Band bottom of a body-centred cubic array of dots and antidots with space group Im3̄m

A particle in the infinite continuum has H = −∇²/(4π²) + V. The cell is spanned by perpendicular vectors of length 1, with the extra translation (1/2, 1/2, 1/2). With centres in fractional coordinates, V = −3 in a ball of radius 0.17 centred at (0, 0, 0); V = 3 in balls of radius 0.12 centred at (1/4, 1/4, 1/4), (1/4, 1/4, 3/4), (1/4, 3/4, 1/4) and (1/4, 3/4, 3/4); and V = 0 elsewhere. Bound its least energy E₀.

Bounds are rounded outwards (lower ones down, upper ones up), and each term in a sum's upper bound is rounded up. Percentage widths come from the printed numbers.

The balls fill f = 2×(4π/3)×0.17³ ≈ 0.04116 and 8×(4π/3)×0.12³ ≈ 0.057906 of the cell. So ⟨V⟩ ≈ 0.0502, its variance is σ² ≈ 0.8891, and −3 ≤ E₀ ≤ 0.051. Wave vectors are listed in the reciprocal basis, so exp(2πi G·r) is periodic for integers G = (h, j, l) with h + j + l even, and |G|² = h² + j² + l². The ground state is periodic, and every wave but the constant has kinetic energy t = |G|² ≥ 2. Temple's bound fails, since 2 − 3 doesn't exceed ⟨V⟩. Capping all those t at 2 lowers H to 2 + V minus 2 times the projector on the constant. So E is a lower bound if 2 + V − E is positive, with harmonic mean at least 2. At E = −1.198 that mean is 1/(0.04116/0.198 + 0.057906/6.198 + 0.900934/3.198) ≈ 2.0043.

The Fourier coefficients are V(G) = Σ V f F S, where F = 3(sin x − x cos x)/x³ at x = 2π|G| × radius, and S is the mean of exp(−2πi G·r) over the centres. Let w sum |V(G)|² over a set of equivalent G, so that by Parseval the w total σ². Off the constant, H ≥ t − 3, so by the Schur complement any E below −1 with Σ w/(t − 3 − E) ≤ ⟨V⟩ − E is a lower bound. Try E = −1.117, with F and w calculated from unrounded values:

G | count | t | x | F | S | w | w/(t − 1.883) ≤
(1, 1, 0) | 12 | 2 | 1.51, 1.07 | 0.790, 0.891 | 1, 0 | 0.11408 | 0.9751
(2, 0, 0) | 6 | 4 | 2.14, 1.51 | 0.612, 0.790 | 1, −1 | 0.2719 | 0.1285
(2, 1, 1) | 24 | 6 | 2.62, 1.85 | 0.463, 0.698 | 1, 0 | 0.07849 | 0.0191
(2, 2, 0) | 12 | 8 | 3.02, 2.13 | 0.339, 0.613 | 1, 1 | 0.05010 | 0.0082
(3, 1, 0) | 24 | 10 | 3.38, 2.38 | 0.237, 0.536 | 1, 0 | 0.0206 | 0.0026
(2, 2, 2) | 8 | 12 | 3.70, 2.61 | 0.154, 0.465 | 1, −1 | 0.07964 | 0.0079
(3, 2, 1) | 48 | 14 | 4.00, 2.82 | 0.088, 0.400 | 1, 0 | 0.00564 | 0.0005
(4, 0, 0) | 6 | 16 | 4.27, 3.02 | 0.035, 0.341 | 1, 1 | 0.0181 | 0.0013

The remaining 0.251, or 28% of σ², has t ≥ 18 and adds at most 0.0156. The total, 1.1588, is under ⟨V⟩ − E ≥ 1.1672, so E₀ ≥ −1.117, which beats −1.198.

Now keep all waves below t = Λ, and write [g] for a function's matrix in them. Schur's bound subtracts ([V²] − [V]²)/(Λ − 3 − E) from [V]. Capping the kinetic energy at Λ replaces [V] by [1/(Λ + V − E)]⁻¹ − Λ + E, since a positive g is at least [1/g]⁻¹. Either way, E is a lower bound if t plus that matrix has no eigenvalue below E.

waves | Λ | Ritz (upper) | Schur | capped | width/(⟨V⟩ − E₀) | time
1 | 2 | 0.06 | −1.56 | −1.20 | 412% | 4 ms
13 | 4 | −0.05 | −0.89 | −0.53 | 157% | 4 ms
55 | 10 | −0.218 | −0.325 | −0.298 | 26% | 10 ms
141 | 18 | −0.249 | −0.276 | −0.274 | 8.2% | 26 ms
381 | 34 | −0.2531 | −0.2634 | −0.2627 | 3.1% | 0.2 s
959 | 62 | −0.2555 | −0.2594 | −0.2593 | 1.2% | 2.0 s

So −0.2593 ≤ E₀ ≤ −0.2555. The table's percentages take ⟨V⟩ − E₀ as 0.3057. From 141 waves on, the width falls about as Λ^−1.5. The Ritz state has kinetic energy 0.58, and 30% and 2.0% of its weight in the two sets of balls, which fill 4.1% and 5.8%.

Second-order perturbation theory has Σw/t ≈ 0.0570 + 0.0680 + 0.0131 + 0.0063 + 0.0021 + 0.0066 + 0.0004 + 0.0011, plus at most 0.0140. Its energy, in [−0.119, −0.104], is provably too high.

At other strengths:

V scaled by | ⟨V⟩ | capped, one wave | E₀ from 381 waves
−1 | −0.050 | −1.267 | [−0.1960, −0.1896]
0.25 | 0.013 | −0.018 | [0.0012, 0.0017]
1 | 0.050 | −1.198 | [−0.2627, −0.2531]
4 | 0.201 | −10.098 | [−6.94, −6.76]